Temple's bound for the bare nuclei of H₃S⁺ with one electron, SH₃¹⁸⁺

Nucleus 1 (charge 16) is at (0,0,0); nuclei 2–4 (charge 1) are at height z = −1.35, 2.15 from the z axis, at azimuths 0°, 120° and 240°. They are held fixed. An electron in ℝ³, at distances r₁, …, r₄ from them, has H = −½Δ − 16/r₁ − 1/r₂ − 1/r₃ − 1/r₄ in atomic units. We enclose its ground energy E from a trial function's mean ⟨H⟩ and variance σ².

Bounds are rounded outwards (lower ones down, upper ones up), and gaps come from the printed numbers. Each basis's ⟨H⟩ and Eckart's numerator are rounded up, and ρ and Eckart's denominator down.

The point group C₃v makes the sites within {2–4} equivalent. The distances, which the sums use unrounded, are
site | to 1 | to 2 | to 3 | to 4 | others' charge/distance, summed | ⟨H⟩ in its 1s orbital
1 | 0 | 2.54 | 2.54 | 2.54 | 1.18 | −129
2 | 2.54 | 0 | 3.72 | 3.72 | 6.84 | −7.20

The ground state has no node, so the group leaves it unchanged, and all trial functions below are invariant too. If ρ is at most the next level of that symmetry, then ⟨(H−E)(H−ρ)⟩ ≥ 0, so E ≥ ⟨H⟩ − σ²/(ρ − ⟨H⟩) once ⟨H⟩ < ρ. Birman–Schwinger with N Sturmian shells on each of the 4 sites and a bounded tail certifies these floors under the first three such levels:
N | lowest | second | third | time
2 | −145 | −40.6 | −40.6 | 20 ms
4 | −138 | −37.0 | −37.0 | 20 ms
6 | −135 | −35.6 | −35.6 | 30 ms
8 | −134 | −34.8 | −34.8 | 90 ms
12 | −132 | −34.0 | −33.9 | 0.6 s
17 | −130.7 | −33.67 | −33.47 | 6.1 s
So take ρ = −33.7.

As a first trial function u, add up
3e^(−25r₁²) + 10e^(−120r₁²) + 8e^(−800r₁²).
With T = −½Δ and V = T − H, normalized u has ⟨T⟩ = 116.0, ⟨V⟩ = 243.7, ‖Tu‖² = 53281, 2⟨Tu,Vu⟩ = 137649 and ⟨V²⟩ = 114567. So ⟨H⟩ is in [−127.8, −127.7] and σ² = ‖Hu‖² − ⟨H⟩² ≈ 53281 − 137649 + 114567 − 16321, from unrounded integrals, is at most 13879, which gives E ≥ −127.8 − 13879/94 ≥ −276.

Now give each site Gaussians with exponents 6×2.5ʲ, j = 0–31 for s, 1–10 for p, 1–6 for d and 2–4 for f, and keep their combinations of that symmetry; the interval integrals take 2.9 s. Temple uses the Ritz vector, and Lehmann's bound is Temple's maximized over the basis, which grows in j or in angular momentum, whichever gives the smaller σ². The split is the percentage of σ² within 0.008 of a site, from 0.008 to 0.08, and beyond 0.08 (uncertified).
basis | size | ⟨H⟩ | σ² ≤ | split | Temple | Lehmann | its gap/(−E)
s, j≤3 | 8 | −117.4 | 16398 | 41/52/7 | −314 | −135 | 14%
s, j≤6 | 14 | −128.83 | 12055 | 88/12/<1 | −255.6 | −134.4 | 4.3%
s, j≤10 | 22 | −129.17 | 2410 | 100/<1/<1 | −154.5 | −133.6 | 3.4%
s, j≤15 | 32 | −129.18 | 253 | 100/<1/<1 | −131.9 | −131.0 | 1.4%
s, j≤20 | 42 | −129.181 | 25.9 | 99/<1/1 | −129.46 | −129.44 | 0.20%
s, j≤25 | 52 | −129.1814 | 2.79 | 93/1/6 | −129.211 | −129.210 | 0.022%
s, j≤31 | 64 | −129.18149 | 0.359 | 48/9/43 | −129.1853 | −129.1851 | 0.0028%
sp, j≤31 | 94 | −129.18149 | 0.359 | 48/9/43 | −129.1853 | −129.1851 | 0.0028%
spd, j≤31 | 118 | −129.18149 | 0.359 | 48/9/43 | −129.1853 | −129.1851 | 0.0028%
spdf, j≤31 | 136 | −129.18149 | 0.359 | 48/9/43 | −129.1853 | −129.1851 | 0.0028%
In the last row Temple's bound is 0.359/95.5 ≈ 0.0038 under ⟨H⟩, and beats the Sturmian floor −130.7.

Raising the top exponent from 5.6×10⁶ to 5.5×10⁸ divides σ² by 9.8 and lifts Temple's bound by 2.4, while the unrounded ⟨H⟩ moves by 2×10⁻⁶. In the row s, j≤3, Lehmann's vector cuts Temple's error, measured from −129.18149, 32-fold although only 14% of it is the wanted state; 86% is the last row's second Ritz state, at −33.0.

Leaving out some of the 136 functions moves the two unrounded bounds as follows:
left out | ⟨H⟩ rises by | Lehmann falls by
j>10 | 0.0016 | 4.4
exponents up to 15 | 0.20 | 0.043
p | 2.1×10⁻⁶ | 4.1×10⁻⁷
d | <10⁻⁸ | <10⁻⁸
f | <10⁻⁸ | <10⁻⁸
those on {1} | 126 | no bound is left
those on {2–4} | <10⁻⁸ | <10⁻⁸

With ρ = −40.6 from N = 2, Temple's last gap would be 0.0041 in place of 0.0038. Lehmann's method can't use the third floor, −33.5, as the second Ritz value, −33.05, isn't clearly under it. By Eckart's inequality, at most (⟨H⟩ − E)/(ρ − E) ≤ 0.0037/95.4 ≤ 3.9×10⁻⁵ of the last Ritz vector's squared norm lies outside the true state. Altogether −129.1851 ≤ E ≤ −129.18149.